The Neumann gap of a polyomino of 19 squares

· · · A B C · · · ·
· D E F G H I J K L
M N O P · Q · R S ·

With ∂ψ/∂n = 0 on the boundary of these 19 unit squares, the continuum −∇² has λ₁ = 0. Bound λ₂. Refine the bounds with high-order elements.

Bounds are rounded outwards (lower ones down, upper ones up). Widths come from the printed bounds.

Let m be the mean of ψ on a square. Over adjacent pairs, Σ(m − m′)² ≤ ∫|∇ψ|², and the variance within the squares is at most ∫|∇ψ|²/π². Adding the variances between and within them gives 1/λ₂ ≤ 1/a + 1/π², where a is the gap of the squares' graph Laplacian.

Dropping AF, CH, NO, OP and RS leaves a tree. Join every pair of squares by its path. By Cauchy–Schwarz, 19/a is at most the largest total length of the paths through one link.

link | smaller side | sizes | each side's summed distances to it | total length
GH | HIJKLQRS | 8, 11 | 18, 25 | 8×11 + 11×18 + 8×25 = 486
FG | DEFMNOP | 7, 12 | 13, 31 | 7×12 + 12×13 + 7×31 = 457
HI | IJKLRS | 6, 13 | 11, 37 | 6×13 + 13×11 + 6×37 = 443
IJ | JKLRS | 5, 14 | 6, 50 | 5×14 + 14×6 + 5×50 = 404
EF | DEMNO | 5, 14 | 7, 44 | 5×14 + 14×7 + 5×44 = 388
JK | KLS | 3, 16 | 2, 65 | 3×16 + 16×2 + 3×65 = 275
DE | DMN | 3, 16 | 3, 59 | 3×16 + 16×3 + 3×59 = 273
BG | ABC | 3, 16 | 2, 46 | 3×16 + 16×2 + 3×46 = 218
DN | MN | 2, 17 | 1, 75 | 2×17 + 17×1 + 2×75 = 201
MN | M | 1, 18 | 0, 92 | 18 + 92 = 110
KL | L | 1, 18 | 0, 82 | 18 + 82 = 100
KS | S | 1, 18 | 0, 82 | 18 + 82 = 100
JR | R | 1, 18 | 0, 69 | 18 + 69 = 87
EO | O | 1, 18 | 0, 64 | 18 + 64 = 82
AB | A | 1, 18 | 0, 63 | 18 + 63 = 81
BC | C | 1, 18 | 0, 63 | 18 + 63 = 81
FP | P | 1, 18 | 0, 55 | 18 + 55 = 73
HQ | Q | 1, 18 | 0, 53 | 18 + 53 = 71

So a ≥ 19/486 and λ₂ ≥ 0.0389. The full Laplacian has the diagonal (2, 3, 2, 2, 3, 4, 3, 4, 2, 3, 3, 1, 1, 3, 3, 2, 1, 2, 2). With 0.0749 taken off it, the pivots are 1.93, 2.41, 1.51, 1.93, 2.41, 2.85, 1.82, 2.27, 1.48, 2.25, 2.48, 0.522, 0.925, 1.19, 1.07, −0.363, 0.800, 1.38, 4.6×10⁻⁵. Only P's is negative, so a > 0.0749 and λ₂ ≥ 0.0743. From above, try a bilinear ψ with these corner values:

  ·   ·   ·  −8  −6  −2  −1   ·   ·   ·   ·
  · −16 −15 −11  −7  −2   4  14  20  23  24
−18 −17 −15 −13  −9   0   5  16  20  23  24
−18 −17 −16 −13 −12   3   2  20  21  22   ·

Summed from A to S, ∫|∇ψ|² = (82 + 124 + 136 + 16 + 64 + 120 + 310 + 196 + 676 + 160 + 54 + 6 + 6 + 16 + 40 + 60 + 60 + 84 + 28)/6 = 373, ∫ψ² = (2344 + 712 + 64 + 8938 + 6592 + 3660 + 880 + 208 + 3760 + 11104 + 16668 + 19884 + 11028 + 9514 + 7330 + 4998 + 246 + 13380 + 16654)/36 = 11497/3 and ∫ψ = 5/4. Without its mean, ψ gives λ₂ ≤ 0.0974. On triangles of diameter h, Crouzeix–Raviart elements with Liu's correction, and conforming linear ones, give these lower and upper bounds:

h | edges | lower | upper | width/upper | time
1 | 129 | 0.0787 | 0.0982 | 20% | 10 ms
1/2 | 486 | 0.0841 | 0.0919 | 8.5% | 30 ms
1/4 | 1884 | 0.0863 | 0.0895 | 3.6% | 60 ms
1/8 | 7416 | 0.0872 | 0.0885 | 1.5% | 0.5 s (also bounding λ₃ to λ₆)

The finest mesh also proves λ₃ ≥ ρ = 0.313. For a normalized trial state u of energy Λ < ρ and a field σ with div σ = −Λu and σ·n = 0 on the walls, let η² = ∫|σ − ∇u|². Lehmann–Goerisch gives 1/λ₂ ≤ 1/Λ + ρη²/(Λ²(ρ − Λ)).

degree | triangles | η² | lower | upper Λ | width/upper | time
2 | 76 | 0.0025 | 0.0862 | 0.0896 | 3.8% | 30 ms
3 | 268, graded | 3.14×10⁻⁵ | 0.087852 | 0.0878962 | 0.050% | 60 ms
4 | 460, graded | 8.8×10⁻⁷ | 0.0878728 | 0.0878741 | 0.0015% | 0.2 s